An electron in a layer with image forces and an electric field: hypervirial bounds

In effective atomic units, H = −½ d²/dz² − 0.25/z + 2z acts in the 1D continuum region 0 < z < 2, with ψ = 0 on both walls. The 1/z term is the attraction to an image charge. The electric force is 2, towards the left wall. Use moments of the density to locate E, the lowest level, and its force on the wall at z = R = 2, meaning −∂E/∂R at fixed potential.

Bounds, including intermediate ones, are rounded outwards (lower ones down, upper ones up), and the e at which the search starts is rounded down. Gaps come from the printed numbers.

With z = 2x and e = 8E, u = ψ obeys −u″ + Qu = eu, where Q = −1/x + 32x. Let ∫u² dx = 1 and w = u′(1)². For g(0) = 0, the commutator with g∂ + ∂g gives ⟨Dg⟩ = g(1)w, where Dg = ½g‴ + 2(e − Q)g′ − Q′g. So
  g = x: w = 2e + ⟨1/x⟩ − 96⟨x⟩
  g = x²: w = 4e⟨x⟩ + 3 − 160⟨x²⟩
  g = x³: w = 6e⟨x²⟩ + 3 + 5⟨x⟩ − 224⟨x³⟩
  g = x⁴: w = 8e⟨x³⟩ + 12⟨x⟩ + 7⟨x²⟩ − 288⟨x⁴⟩
  g = x⁵: w = 10e⟨x⁴⟩ + 30⟨x²⟩ + 9⟨x³⟩ − 352⟨x⁵⟩
  g = x⁶: w = 12e⟨x⁵⟩ + 60⟨x³⟩ + 11⟨x⁴⟩ − 416⟨x⁶⟩
  g = x⁷: w = 14e⟨x⁶⟩ + 105⟨x⁴⟩ + 13⟨x⁵⟩ − 480⟨x⁷⟩
If Dg > 0 inside and g(1) ≤ 0, the two sides have opposite signs, so no level has that e. Dg is linear in e, so checking two energies excludes all between. The windows below are placed knowing the levels, from local-energy bounds.

The term 2z is at least 0. Removing the wall at z = 2 lowers every level, to the Coulomb level n = 1, so E ≥ −0.25²/(2·1²) = −0.03125. The search therefore starts at e = −1.

g = x − 5x² + 3x³ has g(1) = −1 and
  x·Dg = e(2x − 20x² + 18x³) + 1 − 6x − 81x² + 800x³ − 672x⁴.
At e = −1 that is 1 − 8x − 61x² + 782x³ − 672x⁴, which stays above 0.3 on 0 < x < 1, coming closest near x = 0.10.
At e = 5 that is 1 + 4x − 181x² + 890x³ − 672x⁴, which stays above 0.18 on 0 < x < 1, coming closest near x = 0.15.
This excludes −1 ≤ e ≤ 5.

g = 2x − 12x² + 18x³ − 9x⁴ has g(1) = −1 and
  x·Dg = e(4x − 48x² + 108x³ − 72x⁴) + 2 + 18x − 210x² + 1857x³ − 4032x⁴ + 2592x⁵.
At e = 5 that is 2 + 38x − 450x² + 2397x³ − 4392x⁴ + 2592x⁵, which stays above 1.9 on 0 < x < 1, coming closest near x = 0.
At e = 15 that is 2 + 78x − 930x² + 3477x³ − 5112x⁴ + 2592x⁵, which stays above 0.24 on 0 < x < 1, coming closest near x = 0.26.
This excludes 5 ≤ e ≤ 15.

g = 2x + x² − 44x³ + 109x⁴ − 104x⁵ + 36x⁶ has g(1) = 0 and
  x·Dg = e(4x + 4x² − 264x³ + 872x⁴ − 1040x⁵ + 432x⁶) + 2 − 129x + 896x² − 2517x³ + 11080x⁴ − 30996x⁵ + 36608x⁶ − 14976x⁷.
At e = 15 that is 2 − 69x + 956x² − 6477x³ + 24160x⁴ − 46596x⁵ + 43088x⁶ − 14976x⁷, which stays above 0.12 on 0 < x < 1, coming closest near x = 0.08.
At e = 19 that is 2 − 53x + 972x² − 7533x³ + 27648x⁴ − 50756x⁵ + 44816x⁶ − 14976x⁷, which stays above 0.16 on 0 < x < 1, coming closest near x = 0.28.
This excludes 15 ≤ e ≤ 19.

g = x − 35x² + 208x³ − 485x⁴ + 543x⁵ − 295x⁶ + 63x⁷ has g(1) = 0 and
  x·Dg = e(2x − 140x² + 1248x³ − 3880x⁴ + 5430x⁵ − 3540x⁶ + 882x⁷) + 1 + 519x − 4876x² + 18495x³ − 59405x⁴ + 143050x⁵ − 190317x⁶ + 122720x⁷ − 30240x⁸.
At e = 31 that is 1 + 581x − 9216x² + 57183x³ − 179685x⁴ + 311380x⁵ − 300057x⁶ + 150062x⁷ − 30240x⁸, which stays above 0.72 on 0 < x < 1, coming closest near x = 0.21.
At e = 34 that is 1 + 587x − 9636x² + 60927x³ − 191325x⁴ + 327670x⁵ − 310677x⁶ + 152708x⁷ − 30240x⁸, which stays above 0.35 on 0 < x < 1, coming closest near x = 0.60.
This excludes 31 ≤ e ≤ 34.

Local-energy bounds show that the lowest level is the only one between e = 19 and 31, with the next Δ ≈ 30.9 higher. For each degree of g, linear programs extend chains of excluded windows inwards from those two values until the steps become small, each aimed part of the way to the known level and checked exactly. On what is left, any g with g(1) = 1 puts w between the extremes of Dg.
degree | new windows | e ≥ | e ≤ | gap/Δ | w ≥ | w ≤ | seconds
4 | 0 | 19 | 31 | 0.39 | 0 | 20 | 0.06
6 | 1 | 19 | 31 | 0.39 | 2 | 18 | 0.1
8 | 12 | 20.9 | 23.8 | 0.094 | 5.7 | 8.9 | 0.3
10 | 11 | 21.6 | 23.3 | 0.055 | 6.5 | 8.2 | 0.3
12 | 24 | 21.74 | 22.17 | 0.014 | 6.62 | 7.05 | 0.8
14 | 9 | 21.74 | 22.04 | 0.0097 | 6.62 | 6.92 | 0.5
16 | 3 | 21.75 | 22.03 | 0.0091 | 6.63 | 6.91 | 0.4
The best of these give 2.718 ≤ E ≤ 2.754, and the force w/(2R³) = w/16 lies between 0.414 and 0.432.

The eigenfunction has e ≈ 21.764, ⟨1/x⟩ ≈ 3.087, ⟨x⟩ ≈ 0.4163 and ⟨x²⟩ ≈ 0.2037 (uncertified), so the first relation reads w ≈ 43.528 + 3.087 − 39.965 ≈ 6.65.